A few dressed operators in place of all of T1 and T2: 5 electrons in 5 orbitals of the radical [CH2]NCC with its N–C3 bond stretched to 1.85 Å

The radical C₃H₈N (SMILES [CH2]NCC, with its heavy atoms numbered from the left), with its N–C3 bond stretched from 1.44 to 1.85 Å. Bond lengths in Å: C1–N 1.39; C3–H8 1.10. We keep 5 electrons in 5 localized ROHF/6-31G orbitals of the doublet, and freeze the other 28. Filled in the mean field: 1 = σ(C3–H8), 2 = σ(N–C3). Half filled: 3 = π*(C1–N). Empty: 4 = σ*(N–C3), 5 = σ*(C3–H8).

H = Σ h_pq E_pq + ½ Σ (pq|rs)(E_pq E_rs − δ_qr E_ps), where E_pq = a_p†a_q + b_p†b_q, and a and b annihilate up and down electrons. Our bounds are for this finite model, defined by these rounded integrals, with h_pq = h_qp, (pq|rs) = (qp|rs) = (rs|pq) and all others zero. Repulsion integrals under 8 were replaced by their mean field. All energies are in millihartree.
h11 = −2235, h22 = −2123, h33 = −1244, h44 = −1687, h55 = −1359, h12 = −88, h13 = −14, h14 = 66, h15 = −142, h23 = −60, h24 = 62, h25 = −39, h34 = 72, h35 = −33, h45 = 60
(11|11) = 688, (11|22) = 346, (11|33) = 185, (11|44) = 411, (11|55) = 633, (22|22) = 588, (22|33) = 300, (22|44) = 550, (22|55) = 345, (33|33) = 503, (33|44) = 274, (33|55) = 183, (44|44) = 581, (44|55) = 413, (55|55) = 631
(12|12) = 14, (14|14) = 25, (15|15) = 159, (23|23) = 12, (24|24) = 164, (25|25) = 12, (34|34) = 9, (45|45) = 23
(11|13) = −9, (11|23) = 28, (11|24) = −102, (11|25) = 26, (11|34) = −25, (11|35) = 16, (22|12) = 23, (22|13) = 8, (22|14) = −28, (22|15) = 68, (22|23) = 29, (22|24) = 66, (22|34) = −11, (22|45) = −16, (33|13) = 8, (33|14) = −10, (33|15) = 13, (33|23) = −25, (33|24) = 59, (33|34) = 23, (33|35) = −13, (33|45) = −9, (44|12) = 18, (44|14) = −20, (44|15) = 99, (44|23) = 31, (44|34) = −21, (55|13) = −9, (55|15) = −10, (55|23) = 26, (55|24) = −102, (55|25) = 21, (55|34) = −26, (55|35) = 16
(12|14) = −17, (12|15) = 14, (12|25) = 8, (12|45) = −13, (14|25) = −12, (14|45) = 20, (15|24) = −39, (15|25) = −10, (15|34) = −9, (24|25) = −10, (24|34) = 20, (24|35) = −8, (24|45) = −10, (25|45) = −14

Can we bound the energy E of the lowest doublet to within 0.1 with a few well-chosen sums of cubic operators? The variational 2-RDM (two-electron reduced density matrix) lower bound, or bootstrap, is a semidefinite program. Its unknowns are the one- and two-body moments (expectation values), and it minimizes ⟨H⟩ under conditions that the true state meets. The moments that it finds, the minimizer, need not be those of any state. They can be taken real, and averaged over spin rotations. For an open shell, averaging over rotations makes the program smaller but the bound weaker. We start with the sum rules ⟨N⟩ = 5, ⟨E_pq N⟩ = 5⟨E_pq⟩ and ⟨S²⟩ = ¾, and with ⟨O†O⟩ ≥ 0 for every O that removes two electrons (the P condition), adds two (Q) or moves one (G). The three-index conditions T1 and T2 are large, so we impose them only on a few chosen operators, such as eigenvectors of their matrices at the current minimizer. Each can give a separate inequality, or a row of a small matrix, which covers their combinations too. At each step we try further conditions, shortlist them by their results, and from that list keep the cheapest that meets the target, or else the cheapest that gains at least three quarters as much as the best.

For orbital 1, say, α1 = a1†a1, β1 = b1†b1, α1′ = 1 − α1, n1 = E11, m1 = 2 − n1, S1 is its spin, and z1 and d1 project on zero and double occupation. A configuration lists the number of electrons in each orbital. The upper bound comes from a trial state, here the lowest doublet eigenvector, at −6414.198. Its main configurations, with their weights rounded down, are 22100 96.4%, 20120 2.3%, 02102 0.82%, 11111 0.13%, 21020 0.08%, 21110 0.05%. Numbers are computed in floating point unless they are called proved. Proved bounds are rounded outwards. Unproved energies and gains can be off by 1 in their last digit, as we round them so that they add up. Working uses the printed numbers, an expectation value given without working uses the unrounded moments, and a 0 may be a small number rounded.

Step 1. P, Q and G give −6416.351, which leaves a gap of 2.153. We show a few of the moments, rounded, in units of 10⁻⁴. We mostly pick ones that differ a lot from the trial state's, or that a test below depends on.
moment | meaning | trial state | minimizer
m1m2 | holes in σ(C3–H8) times holes in σ(N–C3) | 26 | 148
m1n4 | holes in σ(C3–H8) times electrons in σ*(N–C3) | 32 | 146
m1n5 | holes in σ(C3–H8) times electrons in σ*(C3–H8) | 358 | 400
S3·S4 | spin correlation of π*(C1–N) and σ*(N–C3) | 0 | 59
S3·S5 | spin correlation of π*(C1–N) and σ*(C3–H8) | 0 | −78
E42² | a pair from σ(N–C3) to σ*(N–C3) | −3020 | −3101
E51² | a pair from σ(C3–H8) to σ*(C3–H8) | −1835 | −1911
Against the trial state, the minimizer changes the terms of H that move no electrons by +2.45. Among the others, it saves most on moving a pair from σ(N–C3) to σ*(N–C3) (−1.33), then a pair from σ(C3–H8) to σ*(C3–H8) (−1.22), then two electrons from σ(C3–H8) and σ(N–C3) to σ*(N–C3) and σ*(C3–H8) (−0.97).

Erdahl's T1 condition is ⟨O†O + OO†⟩ ≥ 0 for any sum O of products of three annihilators. The three-body terms cancel. T2 is like T1, but for products of a creator followed by two annihilators.
We count one eigenvector for each spin multiplet, and mark the quartets with a star. T1's lowest eigenvalues are −77, −41, −33, −29*, −28, −25, −23, −21, −15. T2's lowest eigenvalues are −98, −73, −56, −54, −53*, −50, −46, −43, −42. The lowest eigenvector of T2 begins 0.74 a4†b4a3 − 0.38 a4†a4b3 + 0.35 b4†b4b3 + 0.19 a4†b3a3 − 0.13 a4†a5b1. These terms carry 87% of its weight, and on their own give ⟨O†O + OO†⟩ = −65.

To find the numbered tests, we scan thousands of simple three-index inequalities at the minimizer, and pick a few that it breaks, favouring short ones with a large estimated gain.

(1) This tests the amplitude for moving two electrons from σ(C3–H8) and σ*(N–C3) to σ(N–C3) and σ*(C3–H8) with the T1 operators u = a1b4a5 and v = a2a5b5, writing (u,v) for ⟨u†v + vu†⟩.
(u,u) = ⟨α1β4α5 + α1′β4′α5′⟩ = ⟨½ m1 − ¼ m1n4 − ¼ m1n5 + ¼ n4n5 − ⅓ S1·S4 + ⅓ S1·S5 − ⅓ S4·S5⟩ = ½(209) − ¼(146) − ¼(400) + ¼(90) − ⅓(4) + ⅓(−5) − ⅓(−6) = −10.5, which is already impossible
(v,v) = ⟨α2α5β5 + α2′α5′β5′⟩ = ⟨½ m2 + d5 − ½ m2n5⟩ = ½(534) + 97 − ½(94) = 317
(u,v) = ⟨−a2†b5†b4a1⟩ = ⟨−⅓ E21E54 − ⅙ E51E24⟩ = −⅓(239) − ⅙(−163) = −52.5
For O = 5u + v, (O,O) = 25(−10.5) + 317 + 10(−52.5) = −470.5, which is impossible. The trial state gives 140. Mixing in 470.5/610.5 ≈ 77% of the trial state would repair it, so alone it can close at most that much of the gap.

T2′ extends T2 by letting each of its two squares add its own single annihilators, on any of the same orbitals, to O. Three sets in braces give the orbitals for each of O's three factors. Eigenvectors halfway to the trial state are taken at the mean of its moments and the minimizer's.
A condition's cost is its number of Lagrange multipliers: one for an equation or inequality, and r(r + 1)/2 for each spin block with r rows, which makes 1000 for P, Q and G. Its gain is the rise in the bound when we add it and solve again.
To search for good orbitals for a type of condition, we estimate the gains of many choices, solve with up to three of the most promising, and list the best. Other candidates may just take the orbitals of a numbered test. In all we solve with 12 conditions, and list 11.
condition | cost | gain
lowest T2 eigenvector | 1 | 0.072
(1) alone | 1 | 0.344
7 lowest T1 eigenvectors as separate inequalities | 7 | 0.355
7 lowest T2 eigenvectors as separate inequalities | 7 | 0.287
14 lowest T1 eigenvectors as separate inequalities | 14 | 0.399
7 lowest T1 eigenvectors as one matrix | 22 | 0.813
7 lowest T1 eigenvectors halfway to the trial state as one matrix | 22 | 0.929
7 lowest T2 eigenvectors as one matrix | 22 | 0.415
7 lowest T2 eigenvectors halfway to the trial state as one matrix | 22 | 0.938
T2 on {2,4}†{5}{1,4,5} | 65 | 0.426
T2′ on the commutators [H, a_p] | 120 | 0.000
We keep the 7 lowest T2 eigenvectors halfway to the trial state as one matrix, and the gap falls to 1.215.

Step 2.
moment | meaning | trial state | minimizer
z1 | σ(C3–H8) empty | 87 | 94
n4n5 | electrons in σ*(N–C3) times electrons in σ*(C3–H8) | 28 | 84
S3·S5 | spin correlation of π*(C1–N) and σ*(C3–H8) | 0 | 22
E21E54 | electrons from σ(C3–H8) to σ(N–C3) and from σ*(N–C3) to σ*(C3–H8) | 163 | 199
E51E42 | electrons from σ(C3–H8) to σ*(C3–H8) and from σ(N–C3) to σ*(N–C3) | 596 | 673

T1's lowest eigenvalues are −33, −28, −20, −15, −13, −10*, −10, −8.8, −5.7. T2's lowest eigenvalues are −44, −37, −32, −30, −28, −27, −23, −22, −21. The lowest eigenvector of T2 begins 0.55 a5†b5a3 − 0.29 a5†a5b3 + 0.27 b5†b5b3 + 0.25 a2†a3b2 − 0.25 a5†b5a2. These terms carry 58% of its weight, and on their own give ⟨O†O + OO†⟩ = −13.

(2) This tests the amplitude for moving two electrons from σ(C3–H8) and σ*(N–C3) to σ(N–C3) and σ*(C3–H8) with the T2 operators u = b1†a1a5, v = b1†a2a4 and w = b2†a1a4.
(u,u) = ⟨α1β1′α5 + α1′β1α5′⟩ = ⟨½ m1 − z1 + ⅔ S1·S5⟩ = ½(199) − 94 + ⅔(−8) ≈ 0.2
(v,v) = ⟨β1′α2α4 + β1α2′α4′⟩ = ⟨½ m2 − ¼ m1m2 + ¼ m1n4 − ¼ m2n4 + ⅓ S1·S2 + ⅓ S1·S4 + ⅓ S2·S4⟩ = ½(519) − ¼(70) + ¼(78) − ¼(1011) + ⅓(−10) + ⅓(8) + ⅓(−12) ≈ 4.1
(w,w) = ⟨α1β2′α4 + α1′β2α4′⟩ = ⟨½ m1 − ¼ m1m2 − ¼ m1n4 + ¼ m2n4 + ⅓ S1·S2 + ⅓ S1·S4 + ⅓ S2·S4⟩ = ½(199) − ¼(70) − ¼(78) + ¼(1011) + ⅓(−10) + ⅓(8) + ⅓(−12) ≈ 311
(u,v) = ⟨a1†a5†a4a2⟩ = ⟨⅙ E12E54 − ⅙ E52E14⟩ = ⅙(14) − ⅙(8) = 1
(u,w) = ⟨−a5†b2†b1a4⟩ = ⟨−⅓ E21E54 − ⅙ E51E24⟩ = −⅓(199) − ⅙(−169) ≈ −38
(v,w) = ⟨−a2†b2†b1a1⟩ = ⟨−½ E21²⟩ = −½(78) = −39
For O = 6u + 3v + w, (O,O) = 36(0.2) + 9(4.1) + 311 + 36(1) + 12(−38) + 6(−39) ≈ −299, which is impossible. The trial state gives 65. So alone it can close at most 299/364 ≈ 82% of the gap.

We solve with 12 conditions, and list 10.
condition | cost | gain
lowest T1 eigenvector | 1 | 0.049
lowest T2 eigenvector | 1 | 0.055
(2) alone | 1 | 0.160
7 lowest T1 eigenvectors as separate inequalities | 7 | 0.187
7 lowest T2 eigenvectors as separate inequalities | 7 | 0.166
7 lowest T1 eigenvectors as one matrix | 22 | 0.337
7 lowest T2 eigenvectors as one matrix | 28 | 0.224
14 lowest T1 eigenvectors as one matrix | 81 | 0.495
7 lowest T2 eigenvectors in one matrix with those kept | 92 | 0.321
T1 on {2}{1,2,3}{2,3,4,5} | 135 | 0.171
We keep the 14 lowest T1 eigenvectors as one matrix, and the gap falls to 0.720.

Step 3. The unit is now 10⁻⁵.
moment | meaning | trial state | minimizer
d5 | σ*(C3–H8) doubly occupied | 868 | 893
S2·S3 | spin correlation of σ(N–C3) and π*(C1–N) | 1 | 44
S3·S4 | spin correlation of π*(C1–N) and σ*(N–C3) | 0 | −72
S4·S5 | spin correlation of σ*(N–C3) and σ*(C3–H8) | −100 | −119
E42² | a pair from σ(N–C3) to σ*(N–C3) | −30197 | −30502

T1's lowest eigenvalues are −92, −73, −62, −49, −41, −36, −25*, −23, −18. T2's lowest eigenvalues are −151, −121, −117, −105, −98, −83, −74, −70*, −69. The lowest eigenvector of T2 begins 0.38 a2†a3b2 − 0.32 a2†b3a3 + 0.29 b4†b4b2 + 0.28 a3†a3b2 + 0.28 b3†b3b2. These terms carry 49% of its weight, and on their own give ⟨O†O + OO†⟩ = 8474, so the small terms are what makes it negative.

(3) This tests the spins and occupations of σ(C3–H8), σ*(N–C3) and σ*(C3–H8) with the T2 operators u = b5†a4a5 and v = b1†a1a4.
(u,u) = ⟨α4α5β5′ + α4′α5′β5⟩ = ⟨½ n5 − d5 + ⅔ S4·S5⟩ = ½(1960) − 893 + ⅔(−119) ≈ 7.7
(v,v) = ⟨α1β1′α4 + α1′β1α4′⟩ = ⟨½ m1 − z1 + ⅔ S1·S4⟩ = ½(1946) − 902 + ⅔(52) ≈ 106
(u,v) = ⟨a1†b5†b1a5⟩ = ⟨−⅔ S1·S5⟩ = −⅔(−79) ≈ 53
For O = 2u − v, (O,O) = 4(7.7) + 106 − 4(53) ≈ −75, which is impossible. The trial state gives 33. So alone it can close at most 75/108 ≈ 69% of the gap.

condition | cost | gain
(3) alone | 1 | 0.019
7 lowest T1 eigenvectors as separate inequalities | 7 | 0.093
7 lowest T2 eigenvectors as separate inequalities | 7 | 0.097
7 lowest T1 eigenvectors as one matrix | 22 | 0.135
7 lowest T1 eigenvectors halfway to the trial state as one matrix | 22 | 0.167
7 lowest T2 eigenvectors as one matrix | 28 | 0.139
7 lowest T2 eigenvectors halfway to the trial state as one matrix | 28 | 0.178
T1 on {5}{1,2,4}{1,2,4,5} | 84 | 0.084
7 lowest T2 eigenvectors in one matrix with those kept | 92 | 0.175
7 lowest T1 eigenvectors in one matrix with those kept | 177 | 0.222
We keep the 7 lowest T1 eigenvectors halfway to the trial state as one matrix, and the gap falls to 0.553.

Step 4. The unit is now 10⁻⁴.
moment | meaning | trial state | minimizer
z1 | σ(C3–H8) empty | 87 | 88
S1·S2 | spin correlation of σ(C3–H8) and σ(N–C3) | −10 | −11
S3·S4 | spin correlation of π*(C1–N) and σ*(N–C3) | 0 | −4
S3·S5 | spin correlation of π*(C1–N) and σ*(C3–H8) | 0 | 3
E51² | a pair from σ(C3–H8) to σ*(C3–H8) | −1835 | −1853
Against the trial state, the minimizer changes the terms of H that move no electrons by +0.78. Among the others, it saves most on moving a pair from σ(C3–H8) to σ*(C3–H8) (−0.29), then a pair from σ(N–C3) to σ*(N–C3) (−0.28), then two electrons from σ(C3–H8) and σ(N–C3) to σ*(N–C3) and σ*(C3–H8) (−0.26).

T1's lowest eigenvalues are −6.6, −3.8, −3.1, −2.7, −2.4, −2.0, −1.4, −1.3, −1.0*. T2's lowest eigenvalues are −8.4, −8.1, −6.4, −5.9, −5.4, −5.0, −5.0, −4.6, −4.2*. The lowest eigenvector of T2 begins 0.58 a5†b5a3 − 0.32 a5†a5b3 + 0.27 b5†b5b3 + 0.22 a4†b4a3 − 0.22 a1†a3b1. These terms carry 61% of its weight, and on their own give ⟨O†O + OO†⟩ = 1.

(4) This tests the amplitude for moving two electrons from σ(N–C3) to σ(C3–H8) and σ*(C3–H8) with the T2 operators u = b1†a1a2, v = b2†a1a5 and w = b5†a2a5.
(u,u) = ⟨α1β1′α2 + α1′β1α2′⟩ = ⟨½ m1 − z1 + ⅔ S1·S2⟩ = ½(194) − 88 + ⅔(−11) ≈ 1.7
(v,v) = ⟨α1β2′α5 + α1′β2α5′⟩ = ⟨½ m1 − ¼ m1m2 − ¼ m1n5 + ¼ m2n5 + ⅓ S1·S2 + ⅓ S1·S5 + ⅓ S2·S5⟩ = ½(194) − ¼(28) − ¼(368) + ¼(33) + ⅓(−11) + ⅓(−8) + ⅓(4) = 1.25
(w,w) = ⟨α2α5β5′ + α2′α5′β5⟩ = ⟨½ n5 − d5 + ⅔ S2·S5⟩ = ½(196) − 89 + ⅔(4) ≈ 11.7
(u,v) = ⟨−a5†b1†b2a2⟩ = ⟨−½ E12E52⟩ = −½(−3) = 1.5
(u,w) = ⟨a1†b5†b1a5⟩ = ⟨−⅔ S1·S5⟩ = −⅔(−8) ≈ 5.3
(v,w) = ⟨−a1†b5†b2a2⟩ = ⟨−½ E12E52⟩ = −½(−3) = 1.5
For O = 3u − v − w, (O,O) = 9(1.7) + 1.25 + 11.7 − 6(1.5) − 6(5.3) + 2(1.5) = −9.55, which is impossible. The trial state gives 5.5. So alone it can close at most 9.55/15.05 ≈ 63% of the gap.

We solve with 12 conditions, and list 10.
condition | cost | gain
lowest T2 eigenvector | 1 | 0.005
(4) alone | 1 | 0.005
7 lowest T1 eigenvectors as separate inequalities | 7 | 0.045
7 lowest T2 eigenvectors as separate inequalities | 7 | 0.044
7 lowest T1 eigenvectors as one matrix | 28 | 0.092
7 lowest T1 eigenvectors halfway to the trial state as one matrix | 28 | 0.126
7 lowest T2 eigenvectors as one matrix | 28 | 0.064
7 lowest T2 eigenvectors in one matrix with those kept | 92 | 0.086
T1 on {1,2}{1,5}{2,4,5} | 130 | 0.098
7 lowest T1 eigenvectors in one matrix with those kept | 331 | 0.223
We keep the 7 lowest T1 eigenvectors in one matrix with those kept, and the gap falls to 0.330.

Step 5. The unit is now 10⁻⁵.
moment | meaning | trial state | minimizer
m1n5 | holes in σ(C3–H8) times electrons in σ*(C3–H8) | 3584 | 3656
m2n5 | holes in σ(N–C3) times electrons in σ*(C3–H8) | 332 | 365
S2·S3 | spin correlation of σ(N–C3) and π*(C1–N) | 1 | 31
S3·S4 | spin correlation of π*(C1–N) and σ*(N–C3) | 0 | −22
E42² | a pair from σ(N–C3) to σ*(N–C3) | −30197 | −30322

T1's lowest eigenvalues are −15, −11, −9.2, −6.6, −5.5*, −5.0, −3.0, −2.4, −1.2. T2's lowest eigenvalues are −66, −62, −40, −31, −27, −27, −24, −19, −18. The lowest eigenvector of T2 begins 0.51 a4†b4a4 + 0.33 a4†b4a3 + 0.24 b4†b4b2 − 0.23 a2†b4a2 + 0.22 b4†b4b3. These terms carry 53% of its weight, and on their own give ⟨O†O + OO†⟩ = 6417.

(5) This tests the amplitude for moving an electron from σ(N–C3) to σ*(N–C3) with the T1 operators u = a1a2a5, v = a1a4a5 and w = a1a2a4.
(u,u) = ⟨α1α2α5 + α1′α2′α5′⟩ = ⟨½ n5 + ¼ m1m2 − ¼ m1n5 − ¼ m2n5 + ⅓ S1·S2 + ⅓ S1·S5 + ⅓ S2·S5⟩ = 1
(v,v) = ⟨α1α4α5 + α1′α4′α5′⟩ = ⟨½ m1 − ¼ m1n4 − ¼ m1n5 + ¼ n4n5 + ⅓ S1·S4 + ⅓ S1·S5 + ⅓ S4·S5⟩ = 6
(w,w) = ⟨α1α2α4 + α1′α2′α4′⟩ = ⟨½ n4 + ¼ m1m2 − ¼ m1n4 − ¼ m2n4 + ⅓ S1·S2 + ⅓ S1·S4 + ⅓ S2·S4⟩ = 38
(u,v) = ⟨−a4†a2α1′ + a4†a2α5⟩ = ⟨−⅙ E42m1 + ⅙ E42n5 − ⅙ E41E12 − ⅙ E52E45⟩ = 6
(u,w) = ⟨a5†a4 − a5†a4α1′ − a5†a4α2′⟩ = ⟨½ E54 − ⅙ E54m1 − ⅙ E54m2 − ⅙ E51E14 − ⅙ E52E24⟩ = −12
(v,w) = ⟨a5†a2α1′ − a5†a2α4⟩ = ⟨⅙ E52m1 − ⅙ E52n4 + ⅙ E51E12 + ⅙ E42E54⟩ = −2
For O = 5u − 3v + w, (O,O) = 25(1) + 9(6) + 38 − 30(6) + 10(−12) − 6(−2) = −171, which is impossible. The trial state gives 15.8.

condition | cost | gain
lowest T1 eigenvector | 1 | 0.003
lowest T2 eigenvector | 1 | 0.043
(5) with any coefficients | 6 | 0.007
7 lowest T1 eigenvectors as separate inequalities | 7 | 0.023
7 lowest T2 eigenvectors as separate inequalities | 7 | 0.064
7 lowest T1 eigenvectors as one matrix | 22 | 0.041
7 lowest T2 eigenvectors as one matrix | 28 | 0.100
7 lowest T2 eigenvectors in one matrix with those kept | 92 | 0.111
7 lowest T1 eigenvectors in one matrix with those kept | 506 | 0.083
We keep the 7 lowest T2 eigenvectors as one matrix, and the gap falls to 0.230.

Step 6.
moment | meaning | trial state | minimizer
m1n5 | holes in σ(C3–H8) times electrons in σ*(C3–H8) | 3584 | 3631
n4n5 | electrons in σ*(N–C3) times electrons in σ*(C3–H8) | 279 | 255
S3·S4 | spin correlation of π*(C1–N) and σ*(N–C3) | 0 | 9
S3·S5 | spin correlation of π*(C1–N) and σ*(C3–H8) | −1 | −20
E51² | a pair from σ(C3–H8) to σ*(C3–H8) | −18346 | −18456

T1's lowest eigenvalues are −12, −7.9, −6.0, −4.6*, −4.0, −2.4*, −2.4, −2.1, −1.5. T2's lowest eigenvalues are −29, −29, −21, −18, −14, −12, −9.9, −9.5, −8.9. The lowest eigenvector of T2 begins 0.40 a4†b4a4 + 0.37 a4†b4a2 + 0.31 b4†b4b2 + 0.31 b3†b4b2 − 0.24 a2†b4a2. These terms carry 55% of its weight, and on their own give ⟨O†O + OO†⟩ = 6782.

(6) This tests the amplitude for moving an electron from σ(N–C3) to σ*(N–C3) with the T1 operators u = a1a4a5 and v = a1a2a5.
(u,u) = ⟨α1α4α5 + α1′α4′α5′⟩ = ⟨½ m1 − ¼ m1n4 − ¼ m1n5 + ¼ n4n5 + ⅓ S1·S4 + ⅓ S1·S5 + ⅓ S4·S5⟩ = 1
(v,v) = ⟨α1α2α5 + α1′α2′α5′⟩ = ⟨½ n5 + ¼ m1m2 − ¼ m1n5 − ¼ m2n5 + ⅓ S1·S2 + ⅓ S1·S5 + ⅓ S2·S5⟩ = 3
(u,v) = ⟨−a4†a2α1′ + a4†a2α5⟩ = ⟨−⅙ E42m1 + ⅙ E42n5 − ⅙ E41E12 − ⅙ E52E45⟩ = 4
For O = 3u − 2v, (O,O) = 9(1) + 4(3) − 12(4) = −27, which is impossible. The trial state gives 12. So alone it can close at most 27/39 ≈ 69% of the gap.

condition | cost | gain
lowest T1 eigenvector | 1 | 0.008
(6) alone | 1 | 0.001
7 lowest T1 eigenvectors as separate inequalities | 7 | 0.014
7 lowest T2 eigenvectors as separate inequalities | 7 | 0.024
14 lowest T2 eigenvectors as separate inequalities | 14 | 0.029
7 lowest T1 eigenvectors as one matrix | 18 | 0.023
7 lowest T2 eigenvectors as one matrix | 28 | 0.041
7 lowest T2 eigenvectors in one matrix with those kept | 211 | 0.062
7 lowest T1 eigenvectors in one matrix with those kept | 480 | 0.043
We keep the 7 lowest T2 eigenvectors in one matrix with those kept, and the gap falls to 0.168.

We stop here, at our limit of six steps.

These six additions cost 695, and fall short of the target. Leaving out each addition in turn would lose 0.000, 0.000, 0.000, 0.180, 0.000 and 0.062. For comparison, P, Q and G would leave 0.229 with all of T1 at a cost of 875, or 0.022 with all of T2′ at a cost of 10455.

For the member of the multiplet with Sz = S, which S₊ annihilates, instead of the average over rotations, P, Q and G alone would cost 2795 and leave an energy gap of 1.365.

For the conditions that we kept, the Lagrange multipliers write H as a constant plus terms with nonnegative expectation values (a sum-of-squares certificate, too long to print). Rounding them and the trial state, checking in exact arithmetic and rounding the result outwards proves −6414.367 ≤ E ≤ −6414.198.
Evaluating the certificate in the trial state shows where the remaining gap is, rounded so as to add up: 0.007 in P, 0.013 in Q, 0.051 in G, 0.050 in step 4's addition and 0.047 in step 6's addition. The other conditions have under 0.001 each.